Energy bounds for the spin-1 Heisenberg chain with bonds from the substitution A → AB, B → AAB

An infinite chain has spins Sₙ of length 1 (ħ = 1). A bond of type A adds Sₙ·Sₙ₊₁ to H, and one of type B adds 0.25 Sₙ·Sₙ₊₁. The letters are those of the infinite word that A → AB, B → AAB generates. Bound the ground-state energy per site, e.

Bounds are rounded outwards (lower ones down, upper ones up). Gaps come from the printed bounds.

The word begins ABAABABABAABABAABABAABAB. The letter counts transform by [[1, 2], [1, 1]], with leading eigenvalue 1 + √2, so A and B have frequencies 2 − √2 and −1 + √2. Counting longer words in the substituted ones gives theirs likewise. Share each term equally among the windows of three spins that hold it. H is the sum of the windows' operators, so e is at least the mean of their lowest levels.

bonds | frequency | operator | lowest level
AA | 3 − 2√2 | 0.5 S₁·S₂ + 0.5 S₂·S₃ | −1.5
AB | −1 + √2 | 0.5 S₁·S₂ + 0.125 S₂·S₃ | −1.04373
BA | −1 + √2 | 0.125 S₁·S₂ + 0.5 S₂·S₃ | −1.04373

So e ≥ −1.1221.

On four spins equal shares give −1.1336. Shares may depend on the word, if they still add up along the chain. These optimized and rounded ones do better:

bonds | frequency | operator | lowest level
AAB | 3 − 2√2 | 0.4 S₁·S₂ + 0.6 S₂·S₃ + 0.15 S₃·S₄ | −1.7259
ABA | −1 + √2 | 0 | 0
BAA | 3 − 2√2 | 0.1 S₁·S₂ + 0.6 S₂·S₃ + 0.4 S₃·S₄ | −1.6538
BAB | −4 + 3√2 | 0.1 S₁·S₂ + S₂·S₃ + 0.15 S₃·S₄ | −2.0875

So e ≥ −1.0864.

On five spins equal shares give −1.0914. These optimized and rounded ones do better:

bonds | frequency | operator | lowest level
AABA | 3 − 2√2 | 0.4 S₁·S₂ + 0.5 S₂·S₃ + 0.15 S₃·S₄ + 0.1 S₄·S₅ | −1.6798
ABAA | 3 − 2√2 | 0.1 S₁·S₂ + 0.1 S₂·S₃ + 0.5 S₃·S₄ + 0.4 S₄·S₅ | −1.6208
ABAB | −4 + 3√2 | 0.1 S₁·S₂ + 0.05 S₂·S₃ + 0.4 S₃·S₄ + 0.05 S₄·S₅ | −1.0165
BAAB | 3 − 2√2 | 0 | 0
BABA | −4 + 3√2 | 0.05 S₁·S₂ + 0.4 S₂·S₃ + 0.1 S₃·S₄ + 0.1 S₄·S₅ | −1.0403

So e ≥ −1.0654.

From above, cut the chain into blocks in symmetrized ground states, so that cut bonds average to zero. For example, open blocks have ground energies −2.000 for A, −0.500 for B, −3.387 for AAB, −4.044 for ABA and −2.323 for BAB. Optimized cuts give e ≤ −0.828 for blocks of up to 2 spins, −1.003 for 4, −1.012 for 6, −1.021 for 8 and −1.025 for 10. With up to six, the main blocks are ABAA (43% of the spins), AABA (43%) and ABA (14%). After 8 substitutions A and B become blocks of 985 and 1393 spins that tile the chain with the frequencies of A and B. On them, matrix-product states of bond dimension 16 have energies of at most −1018.62 and −1440.61, so the mean energy over the mean length gives e ≤ −1.0341.

In the optimized lower bounds below, each window may pass to the next any operator on their common spins, which can beat the shares printed above. A gap is the distance to −1.0341, as a fraction of |e| ≈ 1.0341.

spins | words | equal shares | gap | optimized | gap | time
3 | 3 | −1.1221 | 8.5% | −1.1221 | 8.5% | 0.2 s
4 | 4 | −1.1336 | 9.6% | −1.086 | 5.0% | 0.3 s
5 | 5 | −1.0914 | 5.5% | −1.064 | 2.9% | 0.6 s
6 | 6 | −1.092 | 5.6% | −1.0437 | 0.93% | 3 s

Hence −1.0437 ≤ e ≤ −1.0341. The lower bound comes from the optimized windows of six spins in this table, by a separate certificate that is not printed.